Casimir bounds for a Heisenberg magnet in a field on a graph of seven sites and seven bonds

Site i has spin sᵢ and spin vector Sᵢ (ħ = 1). Enclose the lowest eigenvalue E₀ of
  (a) H = −S₁·S₂ − S₂·S₃ + 3S₃·S₄ − S₄·S₅ − S₄·S₆ + 2S₅·S₇ + 2S₆·S₇ − Σᵢ Sᵢᶻ, with all spins 1/2
  (b) H = 3S₁·S₂ + 2S₂·S₃ + 3S₃·S₄ + S₄·S₅ + S₄·S₆ + 2S₅·S₇ + 2S₆·S₇ − 6Σᵢ Sᵢᶻ, with all spins 1

Bounds are rounded outwards (lower ones down, upper ones up). Percentages come from the rounded numbers as printed.

(a) Giving each term its own lowest eigenvalue, E₀ ≥ −39/4. Larger blocks can do better, and the addition of angular momenta solves some of them.

If the spins of two groups of sites add up to p ≥ q, the scalar product of their spin vectors is at least −q(p + 1). Two groups of sites whose spins add up to p and q have, at total spin S, a scalar product of at least [S(S+1) − p(p+1) − q(q+1)]/2. When a block's field μ equals one of its allowed values of S, S(S+1)/2 − μS is least there. Allowing single bonds to take shares of the field, write H as the sum of the left sides in
  −S₁·S₂ ≥ −1/4
  −S₂·S₃ ≥ −1/4
  −S₄·S₅ ≥ −1/4
  −S₄·S₆ ≥ −1/4
  −S₁ᶻ ≥ −1/2
  −S₂ᶻ ≥ −1/2
  −S₆ᶻ ≥ −1/2
  2S₃·S₄ ≥ −2·(1/2)·(3/2) = −3/2
  S₃·S₄ − (S₃ + S₄)ᶻ ≥ (2 − 2·(3/4))/2 − 1 = −3/4
  S₅·S₇ ≥ −(1/2)·(3/2) = −3/4
  S₅·S₇ − (S₅ + S₇)ᶻ ≥ −3/4
  2S₆·S₇ ≥ −3/2
The shared terms add up: 2 + 1 = 3 for S₃·S₄; 1 + 1 = 2 for S₅·S₇. So E₀ ≥ −31/4 = −7.75.

Allowing stars (a site with some of its neighbours), write H as the sum of the left sides in
  −S₁·S₂ ≥ −1/4
  −S₂·S₃ ≥ −1/4
  −S₄·S₅ ≥ −1/4
  −S₄·S₆ ≥ −1/4
  −S₁ᶻ ≥ −1/2
  −S₂ᶻ ≥ −1/2
  2S₃·S₄ ≥ −3/2
  S₃·S₄ − (S₃ + S₄)ᶻ ≥ −3/4
  (4/3)S₇·(S₅ + S₆) ≥ −(4/3)·(1/2)·2 = −4/3
  (2/3)[S₇·(S₅ + S₆) − (3/2)(S₅ + S₆ + S₇)ᶻ] ≥ (2/3)[(15/4 − 3/4 − 2)/2 − 9/4] = −7/6
Here 2 + 1 = 3 for S₃·S₄; 4/3 + 2/3 = 2 for S₅·S₇, S₆·S₇; −(2/3)·(3/2) = −1 for S₇ᶻ, S₅ᶻ, S₆ᶻ. So E₀ ≥ −27/4 = −6.75. Allowing bipartite blocks (two groups with every bond between them) gains nothing.

For an upper bound, take the state with
  S₅ + S₆ (spin 1) and S₇ coupled to spin 1/2 up, with scalar product −1 and ⟨S₅ᶻ⟩ = ⟨S₆ᶻ⟩ = 1/3, ⟨S₇ᶻ⟩ = −1/6
  the singlet S₃·S₄ = −3/4
  S₁ᶻ = S₂ᶻ = 1/2
In a group of sites at its largest spin p, Sᵢ acts as sᵢ/p times the group's spin, and an inner bond gives sᵢsⱼ. The moments follow from a rule: if spins p and q are coupled to total spin S with Sᶻ = S, the first has the mean z component [S(S+1) + p(p+1) − q(q+1)]/(2S + 2). A bond between separate factors of the state gives ⟨Sᵢᶻ⟩⟨Sⱼᶻ⟩. This gives ⟨H⟩ = −(1/2)·(1/2) + 3·(−3/4) + 2·(−1/2) + 2·(−1/2) − 3/2 = −6.

Hence −6.75 ≤ E₀ ≤ −6, a gap of 13% of the trial energy's depth below the spectrum's mean (at 0). Numerically (uncertified) E₀ ≈ −6.1346, so the lower bound has 82% of the slack.

(b) Term by term, E₀ ≥ −70.

Allowing single bonds to take shares of the field, write H as the sum of the left sides in
  3(−S₁ᶻ) ≥ −3
  −S₅ᶻ ≥ −1
  2(−S₆ᶻ) ≥ −2
  3[S₁·S₂ − (S₁ + S₂)ᶻ] ≥ 3[(2 − 2·2)/2 − 1] = −6
  S₂·S₃ − (S₂ + S₃)ᶻ ≥ (2 − 2·2)/2 − 1 = −2
  S₂·S₃ − 2(S₂ + S₃)ᶻ ≥ (6 − 2·2)/2 − 4 = −3
  3[S₃·S₄ − (S₃ + S₄)ᶻ] ≥ −6
  S₄·S₅ − (S₄ + S₅)ᶻ ≥ −2
  S₄·S₆ − 2(S₄ + S₆)ᶻ ≥ −3
  2[S₅·S₇ − 2(S₅ + S₇)ᶻ] ≥ 2[(6 − 2·2)/2 − 4] = −6
  2[S₆·S₇ − (S₆ + S₇)ᶻ] ≥ 2[(2 − 2·2)/2 − 1] = −4
Here −3 − 3 = −6 for S₁ᶻ; −1 − 1 − 2·2 = −6 for S₅ᶻ; −2 − 1·2 − 2 = −6 for S₆ᶻ; −3 − 1 − 1·2 = −6 for S₂ᶻ, S₄ᶻ; 1 + 1 = 2 for S₂·S₃; −1 − 1·2 − 3 = −6 for S₃ᶻ; −2·2 − 2 = −6 for S₇ᶻ. So E₀ ≥ −38.

Allowing stars, write H as the sum of the left sides in
  (4/3)[S₁·S₂ − 2(S₁ + S₂)ᶻ] ≥ (4/3)[(6 − 2·2)/2 − 4] = −4
  (8/3)[S₃·S₄ − (S₃ + S₄)ᶻ] ≥ (8/3)[(2 − 2·2)/2 − 1] = −16/3
  (2/3)[S₄·S₅ − 2(S₄ + S₅)ᶻ] ≥ (2/3)[(6 − 2·2)/2 − 4] = −2
  (2/3)[S₄·S₆ − 2(S₄ + S₆)ᶻ] ≥ −2
  S₅·S₇ − 2(S₅ + S₇)ᶻ ≥ −3
  S₆·S₇ − 2(S₆ + S₇)ᶻ ≥ −3
  (5/3)[S₂·(S₁ + S₃) − 2(S₁ + S₂ + S₃)ᶻ] ≥ (5/3)[(6 − 2 − 6)/2 − 4] = −25/3
  (1/3)S₃·(S₂ + S₄) ≥ −(1/3)·1·3 = −1
  (1/3)[S₄·(S₅ + S₆) − 2(S₄ + S₅ + S₆)ᶻ] ≥ (1/3)[(6 − 2 − 6)/2 − 4] = −5/3
  S₇·(S₅ + S₆) − 2(S₅ + S₆ + S₇)ᶻ ≥ (6 − 2 − 6)/2 − 4 = −5
Here 4/3 + 5/3 = 3 for S₁·S₂; −(4/3)·2 − (5/3)·2 = −6 for S₁ᶻ, S₂ᶻ; 8/3 + 1/3 = 3 for S₃·S₄; −8/3 − (5/3)·2 = −6 for S₃ᶻ; −8/3 − (2/3)·2 − (2/3)·2 − (1/3)·2 = −6 for S₄ᶻ; 2/3 + 1/3 = 1 for S₄·S₅, S₄·S₆; −(2/3)·2 − 1·2 − (1/3)·2 − 1·2 = −6 for S₅ᶻ, S₆ᶻ; 1 + 1 = 2 for S₅·S₇, S₆·S₇; −1·2 − 1·2 − 1·2 = −6 for S₇ᶻ; 5/3 + 1/3 = 2 for S₂·S₃. So E₀ ≥ −106/3 ≥ −35.3334.

Allowing bipartite blocks, write H as the sum of the left sides in
  (4/3)[S₁·S₂ − 2(S₁ + S₂)ᶻ] ≥ −4
  (8/3)[S₃·S₄ − (S₃ + S₄)ᶻ] ≥ −16/3
  (5/3)[S₂·(S₁ + S₃) − 2(S₁ + S₂ + S₃)ᶻ] ≥ −25/3
  (1/3)S₃·(S₂ + S₄) ≥ −1
  (1/3)[S₇·(S₅ + S₆) − 2(S₅ + S₆ + S₇)ᶻ] ≥ −5/3
  (2/3)[S₇·(S₅ + S₆) − 3(S₅ + S₆ + S₇)ᶻ] ≥ (2/3)[(12 − 2 − 6)/2 − 9] = −14/3
  (2/3)[(S₄ + S₇)·(S₅ + S₆) − 3(S₄ + S₅ + S₆ + S₇)ᶻ] ≥ (2/3)[(12 − 2·6)/2 − 9] = −6
  (1/3)[(S₄ + S₇)·(S₅ + S₆) − 4(S₄ + S₅ + S₆ + S₇)ᶻ] ≥ (1/3)[(20 − 2·6)/2 − 16] = −4
Here 4/3 + 5/3 = 3 for S₁·S₂; −(4/3)·2 − (5/3)·2 = −6 for S₁ᶻ, S₂ᶻ; 8/3 + 1/3 = 3 for S₃·S₄; −8/3 − (5/3)·2 = −6 for S₃ᶻ; −8/3 − (2/3)·3 − (1/3)·4 = −6 for S₄ᶻ; 5/3 + 1/3 = 2 for S₂·S₃; 1/3 + 2/3 + 2/3 + 1/3 = 2 for S₅·S₇, S₆·S₇; −(1/3)·2 − (2/3)·3 − (2/3)·3 − (1/3)·4 = −6 for S₇ᶻ, S₅ᶻ, S₆ᶻ; 2/3 + 1/3 = 1 for S₄·S₅, S₄·S₆. So E₀ ≥ −35.

For an upper bound, take the state with
  S₁ + S₃ (spin 2) and S₂ + S₄ (spin 2) coupled to spin 2 up, with scalar product −3 and ⟨S₁ᶻ⟩ = ⟨S₂ᶻ⟩ = ⟨S₃ᶻ⟩ = ⟨S₄ᶻ⟩ = 1/2
  S₅ᶻ = S₆ᶻ = S₇ᶻ = 1
This gives ⟨H⟩ = 3·(−3/4) + 2·(−3/4) + 3·(−3/4) + 1/2 + 1/2 + 2 + 2 − 6·5 = −31.

Hence −35 ≤ E₀ ≤ −31, a gap of 13% of the trial energy's depth below the spectrum's mean (at 0). Numerically E₀ ≈ −32.5119, so the lower bound has 62% of the slack.